A nuclear rotor with two frozen quasiparticles at spin 17: bounds from sums of squares

A rigid core with rotational constants a_k = 4, 3, 12 carries a fixed angular momentum j = (11/2, 0, 9/2). Its energy is Σ a_k (S_k − j_k)², less the constant 364. On the 35 states of S = 17, with [S_x, S_y] = iS_z,
H = 4 S_x² + 3 S_y² + 12 S_z² − 44 S_x − 108 S_z.
Bound the lowest eigenvalue E.

Bounds are rounded outwards (lower ones down, upper ones up). Gaps come from the printed numbers, unless stated otherwise.

A coherent state along the unit vector n has ⟨S_x²⟩ = 280.5 n_x² + 8.5, so ⟨H⟩ = 1122 n_x² + 841.5 n_y² + 3366 n_z² − 748 n_x − 1836 n_z + 161.5. At n = (√0.8775, 0, 0.35), E ≤ 215.2. At the unrounded minimum the curvatures of ⟨H⟩/S are 13.92 and 279.1, so harmonic fluctuations would lower its 215.08 by (√279.1 − √13.92)²/4, to 172.99 (uncertified). With m the projection on the unrounded best n, the states m = 16 and 15 lie 146 and 289 above m = 17, and |⟨17|H|15⟩| ≈ 95.2. Mixing m ≥ 15 gives E ≤ 186.35, m ≥ 13 gives E ≤ 177.89, m ≥ 9 gives E ≤ 173.70 and m ≥ 1 gives E ≤ 173.00.

Berezin–Lieb. H is an integral over coherent-state projectors, which resolve the identity, of a function found by S_x → 18 n_x and S_x² → 18·18.5 n_x² − 9. So E is at least that function's minimum on the sphere. The function is 1332 n_x² + 999 n_y² + 3996 n_z² − 792 n_x − 1944 n_z − 171. Adding −915.75 (n² − 1) and completing squares, E ≥ −171 + 915.75 − 396²/416.25 − 972²/3080.25 ≥ 61.2.

Real squares. Adding −2.7 times the Casimir S_x² + S_y² + S_z² = 306 gives H − 826.2 = 1.3 S_x² + 0.3 S_y² + 9.3 S_z² − 44 S_x − 108 S_z. Completing each square, E ≥ 826.2 − 22²/1.3 − 54²/9.3 ≥ 140.3. Equality would need the sharp values S_x ≈ 16.9, S_y = 0 and S_z ≈ 5.81, against ΔS_y ΔS_z ≥ |⟨S_x⟩|/2 ≈ 8.45.

Complex squares are positive too, and bring in the commutators:
A = 1.38 S_x + 0.09 iS_y − 21.065, A†A = 1.9044 S_x² + 0.0081 S_y² − 58.1394 S_x − 0.1242 S_z + 443.734225,
B = 9.38 S_z − 1.87 iS_y − 53.955, B†B = 3.4969 S_y² + 87.9844 S_z² − 17.5406 S_x − 1012.1958 S_z + 2911.142025.
With −2.62 times the Casimir,
H − 801.72 = 1.38 S_x² + 0.38 S_y² + 9.38 S_z² − 44 S_x − 108 S_z = A†A/1.38 + B†B/9.38 + r S_y² − 21.065²/1.38 − 53.955²/9.38,
where r = 0.38 − 0.09²/1.38 − 1.87²/9.38 ≈ 0.0013 > 0. So E ≥ 801.72 − 21.065²/1.38 − 53.955²/9.38 ≥ 169.81.

Diagonalization gives E ≤ 172.9979, which is about 42.1 below the best coherent state's 215.08. Gaps are shares of that 42.1. The ground state's unrounded moments give ⟨A†A/1.38⟩ ≈ 2.5, ⟨B†B/9.38⟩ ≈ 0.64 and ⟨r S_y²⟩ ≈ 0.043. The best sums of squares of polynomials of degree d in the spin give these bounds, beside the (uncertified) moments of their dual solutions. Each row has its own certificate, which isn't printed, so d = 1 can beat the rounded squares above.
d | operators | E ≥ | gap | ⟨S_x²⟩ | ⟨S_y²⟩ | ⟨S_z²⟩ | ⟨S_x⟩ | ⟨S_z⟩ | time
1 | 4 | 169.8731 | 7.4% | 233.11 | 38.29 | 34.60 | 15.26 | 5.75 | 30 ms
2 | 9 | 172.9960 | 0.0045% | 238.72 | 32.27 | 35.02 | 15.38 | 5.76 | 60 ms
exact | – | 172.9978 | – | 238.72 | 32.26 | 35.02 | 15.38 | 5.76 | –

For other spins, with the linear terms multiplied by S/17, the energy, that scale and each method's gap are below. The row S = 17 uses the figures above, and the others unrounded ones.
S | E ≤ | scale | Berezin–Lieb | real squares | d = 1 | d = 2
4 | 24.6 | 8.68 | 348% | 97% | 26% | 0.067%
17/2 | 63.5 | 20.1 | 293% | 84% | 14% | 0.013%
17 | 173.0 | 42.1 | 266% | 78% | 7.4% | 0.0045%
34 | 535.0 | 86.6 | 251% | 73% | 4.0% | ≤0.01%
68 | 1832.1 | 176 | 244% | 70% | 2.1% | ≤0.01%